Classical Heisenberg spins on the kagome strip, with J₁, J₁′, J₁″, J₂ and J₃′

The infinite kagome strip has sites (0,1) of type A and (−1,0), (1,0), (−1,2), (1,2) of type B, repeated with period (4,0), with metric R² = x² + 3y². Each site has a classical unit vector S in three dimensions, and H = Σ J Sᵢ·Sⱼ, counting each pair once, with couplings labelled by symmetry class.

class | R² | example | pairs per site
1 | 4 | (0,1) to (1,0), A–B | 4/5
1′ | 4 | (1,0) to (3,0), B–B | 2/5
1″ | 4 | (−1,0) to (1,0), B–B | 2/5
2 | 12 | (0,1) to (3,0), A–B | 4/5
3′ | 16 | (1,0) to (3,2), B–B, no site at its midpoint | 2/5

Bound the ground-state energy per site, E₀, for (J₁, J₁′, J₁″, J₂, J₃′) = (−8, −8, 4, 1, 2), (−12, 1, 3, 1, 4), (3, 1, 1, 1, 3) and (12, 5, −8, 4, 2).

Decimal bounds are rounded outwards (lower ones down, upper ones up). Gaps come from the printed bounds.

The Luttinger–Tisza method relaxes |S| = 1 on every site to ⟨|S|²⟩ = 1 on average. The energy is then a quadratic form in Fourier modes, so E₀ ≥ min λ(k), where λ is the lowest eigenvalue of Λ = ½ Σ J e^(ik·r), summed over the separations r from one sublattice to another. Here k·r = ux, and the sublattices are those of (0,1), (1,0), (−1,0), (1,2) and (−1,2). The nonzero upper entries are
Λ₁₂ = Λ₁₄ = (1/2)J₁ e^(iu) + (1/2)J₂ e^(−3iu)
Λ₁₃ = Λ₁₅ = (1/2)J₁ e^(−iu) + (1/2)J₂ e^(3iu)
Λ₂₃ = Λ₄₅ = (1/2)J₁′ e^(2iu) + (1/2)J₁″ e^(−2iu)
Λ₂₅ = (1/2)J₃′ e^(2iu)
Λ₃₄ = (1/2)J₃′ e^(−2iu)

Symmetric points of the zone, with some exact eigenvalues, are:
k₁ = 0°: (−J₁′ − J₁″ − J₃′)/2, (J₃′ − J₁′ − J₁″)/2, (J₁′ + J₁″ − J₃′)/2, and two more
k₂ = 45°: (J₁′ − J₁″ − J₃′)/2, (J₁′ − J₁″ + J₃′)/2, (J₁″ + J₃′ − J₁′)/2, and two more

For (−8, −8, 4, 1, 2), in terms of each class's mean C = ⟨Sᵢ·Sⱼ⟩, the energy per site is E = −(32/5)C₁ − (16/5)C₁′ + (8/5)C₁″ + (4/5)C₂ + (4/5)C₃′ ≥ −64/5. A squared sum of the spins a, b, c, … of a cluster is never negative, and averaging it over the cluster's symmetry images constrains these means. Brackets give the classes of its pairs. Elaborate squares can do better than simple ones, but are listed only where they match the best bound from λ.
On the triangle a (1,0), b (3,0), c (0,1) [ac in class 1; ab in 1′; bc in 2], ⟨|b + c − 2a|²⟩ = 6 − 4C₁ − 4C₁′ + 2C₂, so L₁ = 3 − 2C₁ − 2C₁′ + C₂ ≥ 0.
On the equilateral triangle a (−1,0), b (1,0), c (0,1) [ac, bc in 1; ab in 1″], L₂ = ⟨|a + b − c|²⟩ = 3 − 4C₁ + 2C₁″ ≥ 0.
On the sites of L₁, L₃ = ⟨|b + c − a|²⟩ = 3 − 2C₁ − 2C₁′ + 2C₂ ≥ 0.
On (1,0), (0,1), (3,2) [ab in 1; bc in 2; ac in 3′], L₄ = ⟨|a − b + c|²⟩ = 3 − 2C₁ − 2C₂ + 2C₃′ ≥ 0. So E + 8 = (4/5)L₁ + (4/5)L₂ + (2/5)L₃ + (2/5)L₄ + (4/5)(1 − C₁′) ≥ 0.
In floating point, λ = −7.5178, −7 at the symmetric points. The least found is −7.5178, at k₁. A grid of N steps along each reciprocal period misses at most B(2π/N)²/8, where B sums bounds on Λ's second derivatives in those phases. With B = 73/32, the grids N = 8, 64, 8192 (refined only where needed, in interval arithmetic) each have the least λ = −7.5178, and so prove E₀ ≥ −7.70, −7.5206, −7.5179, in 0.2 s. The eigenvector at 0° would need |S|² = (2.32, 0.67, 0.67, 0.67, 0.67) on the sublattices.
Lyons and Kaplan fix ⟨|S|²⟩ on each type of site, so a shift of Λ’s diagonal that sums to zero costs unit spins nothing. Adding 12/13 on A and −3/13 on B lifts the least λ to −7.2362, at k₁. With B = 73/32, the grid N = 8192 has the least λ = −7.2362, and so proves E₀ ≥ −7.2363.
Coplanar spins at azimuth k·r + φ on the site at r (one φ for each sublattice), with k = 45°, φ = (0°, −113°, 113°, 23°, −23°), all at polar angle 90° (as whenever none is given), have C = (0.3746066, 0.7193398, −0.7193398, −0.3746066, −1) and E ≤ −6.9499. Coplanar spins with k = −45°, φ = (0°, 180°, −90°, 0°, 90°) and polar angles (0°, 54.3°, 54.3°, 54.3°, 54.3°) have C = (0.58354, 1, −0.31896, 0.58354, −0.31896) and E ≤ −7.2333. So −7.2363 ≤ E₀ ≤ −7.2333. Relative to the size of the upper bound, the gaps were 77% (bonds), 11% (squares), 3.9% (Luttinger–Tisza) and 0.041% (Lyons–Kaplan).

For (−12, 1, 3, 1, 4), E = −(48/5)C₁ + (2/5)C₁′ + (6/5)C₁″ + (4/5)C₂ + (8/5)C₃′ ≥ −68/5.
On the sites of L₂, ⟨|2c − a − b|²⟩ = 6 − 8C₁ + 2C₁″, so L₅ = 3 − 4C₁ + C₁″ ≥ 0. So E + 56/5 = (6/5)L₅ + (24/5)(1 − C₁) + (2/5)(1 + C₁′) + (4/5)(1 + C₂) + (8/5)(1 + C₃′) ≥ 0.
Here λ = −9.1803, −13.5096 at the symmetric points. The least found is −13.5096, at k₂. That is weaker than the bound so far. The eigenvector at 45° would need |S|² = (2.40, 0.65, 0.65, 0.65, 0.65) on the sublattices.
Adding 74/5 on A and −37/10 on B lifts the least λ to −56/5, at k₂.
Collinear spins with k = 45°, φ = (0°, −45°, 45°, −45°, 45°) have C = (1, −1, 1, −1, −1) and E = −56/5. So E₀ = −56/5. The gaps were 21% (bonds) and 0 (squares).

For (3, 1, 1, 1, 3), E = (12/5)C₁ + (2/5)C₁′ + (2/5)C₁″ + (4/5)C₂ + (6/5)C₃′ ≥ −26/5.
On the sites of L₁, ⟨|2a + b + c|²⟩ = 6 + 4C₁ + 4C₁′ + 2C₂, so L₆ = 3 + 2C₁ + 2C₁′ + C₂ ≥ 0.
On the sites of L₂, L₇ = ⟨|a + b + c|²⟩ = 3 + 4C₁ + 2C₁″ ≥ 0.
On the sites of L₄, ⟨|2a + b + c|²⟩ = 6 + 4C₁ + 2C₂ + 4C₃′, so L₈ = 3 + 2C₁ + C₂ + 2C₃′ ≥ 0. So E + 3 = (1/5)L₆ + (1/5)L₇ + (3/5)L₈ ≥ 0.
Here λ = −2.9408, −2.8860 at the symmetric points. The least found is −3, at k = 15°. The eigenvector there would need |S|² = (15/7, 5/7, 5/7, 5/7, 5/7) on the sublattices.
Adding 24/25 on A and −6/25 on B lifts the least λ to −2.8822, at k = 18.6°. With B = 3/2, the grid N = 8192 has the least λ = −2.8822, and so proves E₀ ≥ −2.8823.
Coplanar spins with k = 18.6°, φ = (0°, 122.2°, −122.2°, 122.2°, −122.2°) have C = (−0.77494, −0.88942, 0.20108, 0.40035, −0.88942) and E ≤ −2.8822. So −2.8823 ≤ E₀ ≤ −2.8822. The gaps were 80% (bonds), 4.1% (squares) and 0.0035% (Lyons–Kaplan, all from the grid and rounding).

For (12, 5, −8, 4, 2), E = (48/5)C₁ + 2C₁′ − (16/5)C₁″ + (16/5)C₂ + (4/5)C₃′ ≥ −94/5.
On the sites of L₁, L₉ = ⟨|a + b + c|²⟩ = 3 + 2C₁ + 2C₁′ + 2C₂ ≥ 0.
On the sites of L₁, ⟨|a + b + 2c|²⟩ = 6 + 4C₁ + 2C₁′ + 4C₂, so L₁₀ = 3 + 2C₁ + C₁′ + 2C₂ ≥ 0.
On the sites of L₄, L₁₁ = ⟨|a + b + c|²⟩ = 3 + 2C₁ + 2C₂ + 2C₃′ ≥ 0. So E + 72/5 = (4/5)L₉ + (2/5)L₁₀ + (2/5)L₁₁ + (32/5)(1 + C₁) + (16/5)(1 − C₁″) ≥ 0.
Here λ = −16.2520, −12.5853 at the symmetric points. The least found is −16.2520, at k₁. That is weaker than the bound so far. The eigenvector at 0° would need |S|² in about the ratio 1 : 0.26 : 0.26 : 0.26 : 0.26 on the sublattices.
Adding 352/25 on A and −88/25 on B lifts the least λ to −13.3530, at k₂. With B = 6, the grid N = 8192 has the least λ = −13.35296, and so proves E₀ ≥ −13.3530.
Collinear spins with k = 180°, φ = (0°, 0°, 0°, 0°, 0°) have C = (−1, 1, 1, −1, 1) and E = −66/5. Coplanar spins with k = 45°, φ = (0°, 135°, −135°, 135°, −135°) and polar angles (20.3°, 143.5°, 143.5°, 143.5°, 143.5°) have C = (−0.96029, 0.29237, 1, −0.54756, 0.29237) and E ≤ −13.3523. So −13.3530 ≤ E₀ ≤ −13.3523. The gaps were 41% (bonds), 7.8% (squares) and 0.0052% (Lyons–Kaplan).